Handy–Bessis bounds for a symmetric top in the potential 30 cos²θ + 50 cos⁴θ, with M = 2 and K = 2

A symmetric top, whose axis is at an angle θ to a field, has H = J² + V with V = 30 cos²θ + 50 cos⁴θ. Energies are in units of the rotational constant B, and leave out the constant (A − B)K². The angular momentum is M = 2 about the field and K = 2 about the axis, and J is not truncated. Bound the lowest level of this sector, E₀.

Bounds, including derived ones, are rounded outwards (lower ones down, upper ones up). Widths and widening factors come from the printed numbers.

Let z = cos θ, with a prime for d/dz. The lowest state has no node, so μₜ = ∫zᵗ Gψ dz, with G = (1 + z)², are the moments of a positive measure. For a test function Gh, (H − E)Gh = GR with
  R = (z² − 1)h″ + (6z − 4)h′ + (50z⁴ + 30z² + 6 − E)h.
At E = E₀, ∫GRψ dz = 0. Taking h = zᵗ gives
  50μₜ₊₄ + 30μₜ₊₂ + [(t + 2)(t + 3) − E]μₜ − 4tμₜ₋₁ − t(t − 1)μₜ₋₂ = 0
With μ₀ = 1, in terms of E, μ₁, μ₂ and μ₃,
  μ₄ = −0.12 + 0.02E − 0.6μ₂
  μ₅ = 0.08 − 0.24μ₁ + 0.02Eμ₁ − 0.6μ₃
  μ₆ = 0.112 − 0.012E + 0.16μ₁ − 0.04μ₂ + 0.02Eμ₂
  μ₇ = −0.048 + 0.264μ₁ − 0.012Eμ₁ + 0.24μ₂ − 0.24μ₃ + 0.02Eμ₃

Their Hankel matrix must be positive, also when weighted by 1 − z². For instance,
  μ₂μ₄ − μ₃² = −0.12μ₂ + 0.02Eμ₂ − 0.6μ₂² − μ₃² ≥ 0
Where that fails, some h has R > 0, which the integral above forbids at E₀. At E = 10,
  h = z² − 10z + 9.3
  h′ = 2z − 10
  h″ = 2
  R = 50z⁶ − 500z⁵ + 495z⁴ − 300z³ + 289z² − 28z + 0.8
R is positive for −1 < z < 1, with minimum 0.087 at z ≈ 0.0522. As h > 0 too, the local energy E + R/h exceeds E, and E₀ > 10 (Barta).
At E = 13.63,
  h = z⁶ − 100z⁵ + 50z⁴ + 290z³ − 178z² − 222z + 161.8
  h′ = 6z⁵ − 500z⁴ + 200z³ + 870z² − 356z − 222
  h″ = 30z⁴ − 2000z³ + 600z² + 1740z − 356
  R = 50z¹⁰ − 5000z⁹ + 2530z⁸ + 11500z⁷ − 7341.63z⁶ − 6661z⁵ + 6138.5z⁴ − 712.7z³ − 359.86z² + 45.86z + 9.466
R is positive for −1 < z < 1, with minimum 0.38 at z ≈ −0.155. Also h > 0, so E₀ > 13.63.
At E = 14.6,
  h = z⁴ − 3z³ + 1.7z² + 1.4z − 1.07
  h′ = 4z³ − 9z² + 3.4z + 1.4
  h″ = 12z² − 18z + 3.4
  R = 50z⁸ − 150z⁷ + 115z⁶ − 20z⁵ + 24.9z⁴ − 20.2z³ + 1.08z² + 0.76z + 0.202
R is positive for −1 < z < 1, with minimum 0.052 at z ≈ 0.453. Here h changes sign at z ≈ −0.692 and 0.774. Kept only where h < 0, so that hR < 0, the test function is a trial state of energy below E, so E₀ < 14.6.
At E = 13.86,
  h = z⁶ + 40z⁵ − 10z⁴ − 145z³ + 89.7z² + 96.5z − 72.06
  h′ = 6z⁵ + 200z⁴ − 40z³ − 435z² + 179.4z + 96.5
  h″ = 30z⁴ + 800z³ − 120z² − 870z + 179.4
  R = 50z¹⁰ + 2000z⁹ − 470z⁸ − 6050z⁷ + 4243.14z⁶ + 2136.6z⁵ − 2023.4z⁴ − 85.3z³ + 248.958z² − 27.09z + 0.9916
R is positive for −1 < z < 1, with minimum 0.22 at z ≈ 0.0593. Here h changes sign at z ≈ −0.938 and 0.979, so E₀ < 13.86.
The table has the best bounds found as more moments are used, each with an exactly checked h. Diagonalization guides the search for E. The interval's width is relative to the first excitation energy in this sector, E₁ − E₀ ≈ 14.1.

moments up to | matrix size | E₀ | width | seconds
z⁴ | 3 | [5.9, 86.3] | 5.7 | 0.04
z⁶ | 4 | [11.2, 38.3] | 1.9 | 0.04
z⁸ | 5 | [13.0, 14.4] | 0.099 | 0.04
z¹⁰ | 6 | [13.67, 13.84] | 0.012 | 0.05
z¹² | 7 | [13.765, 13.810] | 0.0032 | 0.06
z¹⁴ | 8 | [13.7778, 13.7805] | 1.9×10⁻⁴ | 0.08
z¹⁶ | 9 | [13.77897, 13.77934] | 2.6×10⁻⁵ | 0.09
z²⁰ | 11 | [13.7792201, 13.7792219] | 1.3×10⁻⁷ | 0.1

With moments up to z⁸: leaving out the matrix weighted by 1 − z² widens the interval to [12.7, 14.5], by a factor of 1.3.

E₀ is concave in the coefficient of z⁴ in V, with slope ⟨z⁴⟩. The same method gives E₀ ≥ 13.62631 at 40 and E₀ ≥ 13.920802 at 60. The chords to E₀ ≤ 13.7792219 at 50 put ⟨z⁴⟩ in [0.0141, 0.0153], and diagonalization gives 0.0147.

Let E* be the lowest level for M = 3. With test functions (1 − z)^(1/2) (1 + z)^(5/2) h,
  R = (z² − 1)h″ + (8z − 4)h′ + (50z⁴ + 30z² + 12 − E)h
  50μₜ₊₄ + 30μₜ₊₂ + [(t + 3)(t + 4) − E]μₜ − 4tμₜ₋₁ − t(t − 1)μₜ₋₂ = 0
  μ₄ = −0.24 + 0.02E − 0.6μ₂
  μ₅ = 0.08 − 0.4μ₁ + 0.02Eμ₁ − 0.6μ₃
  μ₆ = 0.184 − 0.012E + 0.16μ₁ − 0.24μ₂ + 0.02Eμ₂
At E = 18.2,
  h = z⁴ + 20z³ − 15z² − 24.5z + 20.07
  h′ = 4z³ + 60z² − 30z − 24.5
  h″ = 12z² + 120z − 30
  R = 50z⁸ + 1000z⁷ − 720z⁶ − 625z⁵ + 591.3z⁴ − 275z³ + 173.1z² − 44.1z + 3.566
R is positive for −1 < z < 1, with minimum 0.11 at z ≈ 0.173. Also h > 0, so E* > 18.2.
At E = 19.2,
  h = z⁴ − 10z³ + 8.3z² + 7.5z − 6.6
  h′ = 4z³ − 30z² + 16.6z + 7.5
  h″ = 12z² − 60z + 16.6
  R = 50z⁸ − 500z⁷ + 445z⁶ + 75z⁵ − 44.2z⁴ − 19z³ − 0.36z² − 0.4z + 0.92
R is positive for −1 < z < 1, with minimum 0.14 at z ≈ 0.376. Here h changes sign at z ≈ −0.860 and 0.800, so E* < 19.2.
Moments up to z²⁰ put E* in [18.7119484, 18.7119495], and E* − E₀ in [4.9327265, 4.9327294].